Choosing N-representability conditions beyond P, Q and G: 12 electrons in 8 orbitals of disulfur monoxide with its S2–S3 bond stretched to 3.80 Å

Disulfur monoxide (OS₂, SMILES O=S=S, with its heavy atoms numbered from the left), with its S2–S3 bond stretched from 1.91 to 3.80 Å. It lies in the xy plane. Bond lengths in Å: O–S2 1.45. We keep 12 electrons in 8 localized RHF/6-31G* orbitals, and freeze the other 28. Filled in the mean field: 1 = s(S3), 2 = p(O), 3 = πz(O–S2), 4 = p(S2), 5 = p(S3), 6 = pz(S3). Empty: 7 = p′(S3), 8 = πz*(O–S2).

H = Σ h_pq E_pq + ½ Σ (pq|rs)(E_pq E_rs − δ_qr E_ps), where E_pq = a_p†a_q + b_p†b_q, and a and b annihilate up and down electrons. Our bounds are for this finite model, defined by these rounded integrals, with h_pq = h_qp, (pq|rs) = (qp|rs) = (rs|pq) and all others zero. Repulsion integrals under 2 were replaced by their mean field. All energies are in millihartree.
h11 = −3873, h22 = −3743, h33 = −3597, h44 = −3074, h55 = −3287, h66 = −3286, h77 = −3336, h88 = −3225, h12 = −1, h14 = 13, h15 = −7, h17 = 105, h24 = −144, h25 = −1, h27 = −8, h36 = 6, h38 = −291, h45 = 3, h47 = −26, h68 = −5
(11|11) = 525, (11|22) = 117, (11|33) = 122, (11|44) = 148, (11|55) = 475, (11|66) = 475, (11|77) = 474, (11|88) = 129, (22|22) = 781, (22|33) = 554, (22|44) = 305, (22|55) = 116, (22|66) = 115, (22|77) = 125, (22|88) = 476, (33|33) = 528, (33|44) = 348, (33|55) = 121, (33|66) = 121, (33|77) = 131, (33|88) = 473, (44|44) = 476, (44|55) = 144, (44|66) = 144, (44|77) = 159, (44|88) = 378, (55|55) = 471, (55|66) = 419, (55|77) = 418, (55|88) = 127, (66|66) = 471, (66|77) = 418, (66|88) = 127, (77|77) = 469, (77|88) = 138, (88|88) = 468
(15|15) = 104, (16|16) = 104, (17|17) = 103, (23|23) = 24, (24|24) = 5, (27|27) = 2, (28|28) = 16, (34|34) = 10, (38|38) = 152, (47|47) = 8, (48|48) = 17, (56|56) = 26, (57|57) = 26, (67|67) = 26
(11|12) = −2, (11|24) = −3, (11|27) = −15, (11|38) = −10, (11|47) = 32, (11|68) = 6, (22|17) = −14, (22|24) = 12, (22|27) = 33, (22|36) = −3, (22|38) = 191, (22|47) = −22, (22|68) = −4, (33|17) = −16, (33|24) = 13, (33|27) = 20, (33|36) = −2, (33|38) = 102, (33|47) = −26, (33|68) = −4, (44|15) = 4, (44|17) = −23, (44|24) = 3, (44|27) = 5, (44|38) = −64, (44|47) = −38, (44|68) = −3, (55|24) = −3, (55|27) = −12, (55|38) = −10, (55|47) = 28, (55|68) = 5, (66|24) = −3, (66|27) = −12, (66|38) = −10, (66|47) = 28, (66|68) = 6, (77|24) = −3, (77|27) = −14, (77|38) = −11, (77|47) = 31, (77|68) = 5, (88|15) = 2, (88|17) = −17, (88|24) = 5, (88|27) = 16, (88|38) = 44, (88|47) = −29, (88|68) = −4
(12|17) = −4, (14|17) = 9, (15|38) = −2, (16|18) = 2, (17|38) = 2, (23|28) = 18, (23|34) = 3, (23|48) = −2, (27|38) = 11, (27|47) = −2, (28|48) = −2, (34|48) = −13, (34|78) = 2, (36|38) = −2, (37|48) = 2, (38|47) = 6, (45|57) = 2, (46|67) = 2, (48|78) = −2

How cheaply can we bound the energy E of the lowest singlet to within 1.5? The variational 2-RDM (two-electron reduced density matrix) lower bound, or bootstrap, is a semidefinite program. Its unknowns are the one- and two-body moments (expectation values), and it minimizes ⟨H⟩ under conditions that the true state meets. The moments that it finds, the minimizer, need not be those of any state. They can be taken real, and averaged over spin rotations and the changes of orbitals' signs that leave H unchanged. We start with the sum rules ⟨N⟩ = 12, ⟨E_pq N⟩ = 12⟨E_pq⟩ and ⟨S²⟩ = 0, and with ⟨O†O⟩ ≥ 0 for every O that removes two electrons (the P condition), adds two (Q) or moves one (G). At each step we try further conditions, going on to larger ones, up to a limit, if none gains much. We shortlist them by their results, and from that list keep the cheapest that meets the target, or else the cheapest that gains at least nine tenths as much as the best.

For orbital 1, say, α1 = a1†a1, β1 = b1†b1, α1′ = 1 − α1, n1 = E11, m1 = 2 − n1, q1 = n1 − 1, S1 is its spin, and z1 and s1 project on zero and single occupation. A configuration lists the number of electrons in each orbital. The upper bound comes from a truncated configuration-interaction (CI) trial state, here CI in the configurations 22211211, 21221211, 22221201, 22111212, 21121212 and 22201221, at −24250.37. Its main configurations, with their weights rounded down, are 22211211 54.1%, 21221211 38.5%, 22221201 3.2%, 22111212 2.2%, 21121212 1.6%, 22201221 0.11%. We build several such states with the help of full CI, which is affordable here, and pick one with a small error. Full CI also guides the search, by showing how much is left to gain. Numbers are computed in floating point unless they are called proved. Proved bounds are rounded outwards. Unproved energies and gains can be off by 1 in their last digit, as we round them so that they add up. Working uses the printed numbers, an expectation value given without working uses the unrounded moments, and a 0 may be a small number rounded.

Step 1. P, Q and G give −24257.31, which leaves a gap of 6.94. We show a few of the moments, rounded, in units of 10⁻⁴. We mostly pick ones that differ a lot from the trial state's, or that a test below depends on.
moment | meaning | trial state | minimizer
m6 | holes in pz(S3) | 0 | 6184
q5 | excess electrons in p(S3) | 0 | 6645
q8 | excess electrons in πz*(O–S2) | 398 | −331
s5 | p(S3) singly occupied | 10000 | 3346
m3q8 | holes in πz(O–S2) times excess electrons in πz*(O–S2) | 398 | 468
E83 | an electron from πz(O–S2) to πz*(O–S2) | −306 | −354
E83² | a pair from πz(O–S2) to πz*(O–S2) | 0 | −289
Against the trial state, the minimizer changes the terms of H that move no electrons by +9.1. Among the others, it saves most on moving a pair from πz(O–S2) to πz*(O–S2) (−4.4), then an electron from πz(O–S2) to πz*(O–S2) (−4.0), then an electron from p(S2) to p′(S3) (−2.7).

To find the numbered tests, we scan thousands of simple inequalities at the minimizer, and pick a few that it breaks, favouring short ones with a large estimated gain. For contrast, we sometimes add one that it meets.

(1) X = m3 − q8, or 3 less the electrons in πz(O–S2) and πz*(O–S2), takes integer values, so X² ≥ X.
⟨X⟩ = ⟨m3 − q8⟩ = 487 − (−331) = 818
⟨X²⟩ = ⟨1 + m3 + 2 z3 − s8 − 2 m3q8⟩ = 10000 + 487 + 2(52) − 9483 − 2(468) = 172
⟨½X(X − 1)⟩ = ½(172) − ½(818) = −323, which is impossible. The trial state gives 0.

Erdahl's T2 condition is ⟨O†O + OO†⟩ ≥ 0 for any sum O of products of a creator followed by two annihilators. The three-body terms cancel. T2′ extends T2 by letting each of its two squares add its own single annihilators, on any of the same orbitals, to O. Braces limit O to some orbitals. Three sets in braces give the orbitals for each of O's three factors. Doublet or quartet limits O to that spin. We can ask that a few orbitals have a positive reduced density matrix, with only the electron numbers and spins that the other orbitals can complete. Its higher moments are new unknowns, shared with any other condition on those orbitals.
A condition's cost is its number of Lagrange multipliers: one for an equation or inequality, and r(r + 1)/2 for each spin block with r rows, which makes 6304 for P, Q and G. Its least eigenvalue is that of its matrix at the current minimizer, in the moments' units, with a row for each distinct product of operators. Its gain is the rise in the bound when we add it and solve again. A density matrix has a row for each allowed state. Higher moments are chosen to make the least eigenvalue as large as possible, even where kept conditions share them.
To search for good orbitals for a type of condition, we estimate the gains of many choices, solve with up to three of the most promising, and list the best. Other candidates may just take the orbitals of a numbered test. In all we solve with 11 conditions, and list 7.
condition | cost | least eigenvalue | gain
(1) for every choice of orbitals | 28 | – | 0.58
density matrices of {2,3,4}, {2,3,8}, {2,4,7} and {2,4,8} | 364 | −26 | 1.08
density matrices of all pairs | 420 | −40 | 0.58
T2′ on {3,6,8}†{2,7}{4,7} | 606 | −446 | 0.35
T2′ on {2,3,8} | 606 | −26 | 0.13
doublet T2 on {3,6,8}†{2,4,7,8}{2,4,7,8} | 1176 | −639 | 0.59
T2 on {3,6,8}†{2,4,7,8}{2,4,7,8} | 1347 | −639 | 0.59
We keep the density matrices of {2,3,4}, {2,3,8}, {2,4,7} and {2,4,8}, and the gap falls to 5.86.

Step 2.
moment | meaning | trial state | minimizer
q5 | excess electrons in p(S3) | 0 | 7760
s5 | p(S3) singly occupied | 10000 | 2231
m6q8 | holes in pz(S3) times excess electrons in πz*(O–S2) | 0 | 658
E74 | an electron from p(S2) to p′(S3) | 1322 | 1381
E84E87 | electrons from p(S2) to πz*(O–S2) and from p′(S3) to πz*(O–S2) | 0 | 1029

(2) X = m3 + m6 − q8, or 5 less the electrons in πz(O–S2), pz(S3) and πz*(O–S2), takes integer values, so X² ≥ X.
⟨X⟩ = ⟨m3 + m6 − q8⟩ = 451 + 7411 − 46 = 7816
⟨X²⟩ = ⟨1 + m3 + m6 + 2 z3 + 2 z6 − s8 + 2 m3m6 − 2 m3q8 − 2 m6q8⟩ = 10000 + 451 + 7411 + 2(27) + 2(6) − 9206 + 2(376) − 2(446) − 2(658) = 7266
⟨½X(X − 1)⟩ = ½(7266) − ½(7816) = −275, which is impossible. The trial state gives 0.

T1 is like T2, but for products of three annihilators.
(3) This tests the amplitude for moving two electrons from p(S2) and p′(S3) to πz*(O–S2) with the T1 operators u = a4a7b7, v = a2a7b7 and w = a7a8b8, writing (u,v) for ⟨u†v + vu†⟩.
(u,u) = ⟨α4α7β7 + α4′α7′β7′⟩ = ⟨½ + ½ q7 − ½ s7 − ½ m4q7⟩ = 5000 + ½(114) − ½(9374) − ½(431) = 154.5
(v,v) = ⟨α2α7β7 + α2′α7′β7′⟩ = ⟨½ + ½ q7 − ½ s7 − ½ m2q7⟩ = 5000 + ½(114) − ½(9374) − ½(214) = 263
(w,w) = ⟨α7α8β8 + α7′α8′β8′⟩ = ⟨½ − ½ s8 + ½ q7q8⟩ = 5000 − ½(9206) + ½(203) = 498.5
(u,v) = ⟨−a4†a2 + a4†a2α7 + a4†a2β7⟩ = ⟨½ E42q7⟩ = ½(214) = 107
(u,w) = ⟨−a8†b8†b7a4⟩ = ⟨−½ E84E87⟩ = −½(1029) = −514.5
(v,w) = ⟨−a8†b8†b7a2⟩ = ⟨−½ E82E87⟩ = −½(−571) = 285.5
For O = 3u − 2v + 2w, (O,O) = 9(154.5) + 4(263) + 4(498.5) − 12(107) + 12(−514.5) − 8(285.5) = −5305.5, which is impossible. The trial state gives 841.

We solve with 19 conditions, and list 12. From a long list like this one we also drop some at random, but never the best of all.
condition | cost | least eigenvalue | gain
(2) for every choice of orbitals | 56 | – | 0.03
T2′ on {7,8} | 81 | −83 | 0.01
density matrix of {3,6,8} | 91 | −20 | 0.04
T1 on {2,4,7,8} | 220 | −349 | 0.11
quartet T2 on {2,4,7,8} | 300 | −272 | 0.14
density matrices of all pairs | 420 | −29 | 0.03
T2′ on {2,4,6,8}†{4,7}{4,7,8} | 981 | −416 | 0.45
doublet T2 on {3,6,8}†{2,4,7,8}{2,4,7,8} | 1176 | −550 | 0.65
T1 on {2,4,7}{2,4,7,8}{3,4,6,7,8} | 1411 | −508 | 0.63
T1 on {2,3,4,6,7,8} | 2695 | −531 | 0.70
T2′ on {2,4,7,8} | 2928 | −924 | 0.58
T2′ on {2,3,4,5,6,8}†{7,8}{2,4,7} | 3705 | −637 | 1.56
The last addition has cut the gain of the density matrices of all pairs from 0.58 to 0.03. We keep T2′ on {2,3,4,5,6,8}†{7,8}{2,4,7}, and the gap falls to 4.30.

Step 3.
moment | meaning | trial state | minimizer
q8 | excess electrons in πz*(O–S2) | 398 | −33
s5 | p(S3) singly occupied | 10000 | 3221
m6q8 | holes in pz(S3) times excess electrons in πz*(O–S2) | 0 | 882
S6·S8 | spin correlation of pz(S3) and πz*(O–S2) | 0 | −3829
E83² | a pair from πz(O–S2) to πz*(O–S2) | 0 | −255

(4) Let T = S1 + S3 + S6, the spin of s(S3), πz(O–S2) and pz(S3), and X = s6 − s1 − s3. If just 6 is singly occupied, X = 1 and a spin is left over, so T² ≥ ¾. Otherwise X ≤ 0. So T² ≥ ¾X.
⟨T² − ¾X⟩ = ⟨(3/2) s1 + (3/2) s3 + 2 S1·S3 + 2 S1·S6 + 2 S3·S6⟩ = (3/2)(3) + (3/2)(387) + 2(0) + 2(0) + 2(−184) = 217, so it holds. The trial state gives 597.

(5) An odd number of electrons in πz(O–S2) and pz(S3) leaves a net spin. With Y = m3 + m6 − 2 q8 − 1 and T = S3 + S6, Y + 2Tz is odd, so its square is at least 1, and averaging over rotations gives 3Y² + 4T² ≥ 3.
⟨Y²⟩ = ⟨5 − m3 − m6 + 4 q8 + 2 z3 + 2 z6 − 4 s8 + 2 m3m6 − 4 m3q8 − 4 m6q8⟩ = 50000 − 462 − 6441 + 4(−33) + 2(38) + 2(9) − 4(9114) + 2(260) − 4(457) − 4(882) = 1767
⟨T²⟩ = ⟨¾ s3 + ¾ s6 + 2 S3·S6⟩ = ¾(387) + ¾(6423) + 2(−184) = 4739.5
⟨3Y² + 4T² − 3⟩ = 3(1767) + 4(4739.5) − 30000 = −5741, which is impossible. The trial state gives 4774. Mixing in 5741/10515 ≈ 55% of the trial state would repair it, so alone it can close at most that much of the gap.

We solve with 22 conditions, and list 12.
condition | cost | least eigenvalue | gain
(4) alone | 1 | – | 0.00
(5) alone | 1 | – | 0.02
density matrix of {3,6,8} | 91 | −37 | 0.03
density matrices of {2,3,4,8} and {2,4,6,8} | 1014 | −27 | 0.84
T1 on {2,3,4,6,7,8} | 2695 | −256 | 0.03
T2′ on {2,3,4,8} | 2928 | −26 | 0.23
quartet T2 on {2,4,6,7,8}†{2,4,5,6,7,8}{3,4,5,6,7,8} | 5565 | −289 | 0.11
T2′ on {1,2,3,4,8} | 10455 | −27 | 0.24
all of T1 | 15792 | −273 | 0.04
T2 on {2,4,5,6,7,8}†{2,4,7,8}{2,4,5,6,7,8} | 22098 | −593 | 0.37
T2′ on {2,4,5,6,7,8} | 30201 | −714 | 0.69
T2′ on {2,3,4,5,6,7,8}†{2,4,6,7,8}{2,4,5,6,7,8} | 39235 | −719 | 1.29
We keep T2′ on {2,3,4,5,6,7,8}†{2,4,6,7,8}{2,4,5,6,7,8}, and the gap falls to 3.01.

Step 4.
moment | meaning | trial state | minimizer
q5 | excess electrons in p(S3) | 0 | 7205
s5 | p(S3) singly occupied | 10000 | 2783
S6·S8 | spin correlation of pz(S3) and πz*(O–S2) | 0 | −3882
E74 | an electron from p(S2) to p′(S3) | 1322 | 1215
E83² | a pair from πz(O–S2) to πz*(O–S2) | 0 | −201
Against the trial state, the minimizer changes the terms of H that move no electrons by +9.9. Among the others, it saves most on moving an electron from p(S2) to p′(S3) (−3.1), then a pair from πz(O–S2) to πz*(O–S2) (−3.1), then an electron from p(O) to p(S2) (−2.4).

A triangle inequality says that the probabilities of an occupation pattern on three spin orbitals and of its opposite have a nonnegative sum.
condition | cost | least eigenvalue | gain
density matrices of all pairs | 420 | 0.01 | 0.00
all triangle inequalities | 1120 | 1.1 | 0.00
T2 on {1,2,3,4,8}†{3,4,8}{1,2,3,4,6,7,8} | 16545 | −4.3 | 0.03
T2′ on {1,2,3,4,7,8}†{1,2,3,4,8}{2,3,4,7,8} | 27531 | −19 | 0.32
We keep T2′ on {1,2,3,4,7,8}†{1,2,3,4,8}{2,3,4,7,8}, and the gap falls to 2.69.

In one more step we solve with 4 conditions, but the one that we would keep narrows the gap by only 2%. We stop without it.

These four additions cost 70835, and fall short of the target. Leaving out each addition in turn would lose 0.95, 0.00, 0.60 and 0.32. For comparison, P, Q and G would leave 5.99 with all of T1 at a cost of 15792, or 3.36 with all of T2′ at a cost of 164856.

For the conditions that we kept, the Lagrange multipliers write H as a constant plus terms with nonnegative expectation values (a sum-of-squares certificate, too long to print). Rounding them and the trial state, checking in exact arithmetic and rounding the result outwards proves −24253.07 ≤ E ≤ −24250.36.
Evaluating the certificate in the trial state shows where the remaining gap is, rounded so as to add up: 0.42 in Q, 1.02 in G, 0.06 in the density matrices of {2,3,4}, {2,3,8}, {2,4,7} and {2,4,8}, 0.70 in T2′ on {2,3,4,5,6,7,8}†{2,4,6,7,8}{2,4,5,6,7,8} and 0.49 in T2′ on {1,2,3,4,7,8}†{1,2,3,4,8}{2,3,4,7,8}. The other conditions have under 0.01 each. Full CI gives −24251.43, so 1.06 of the gap is the trial state's own error.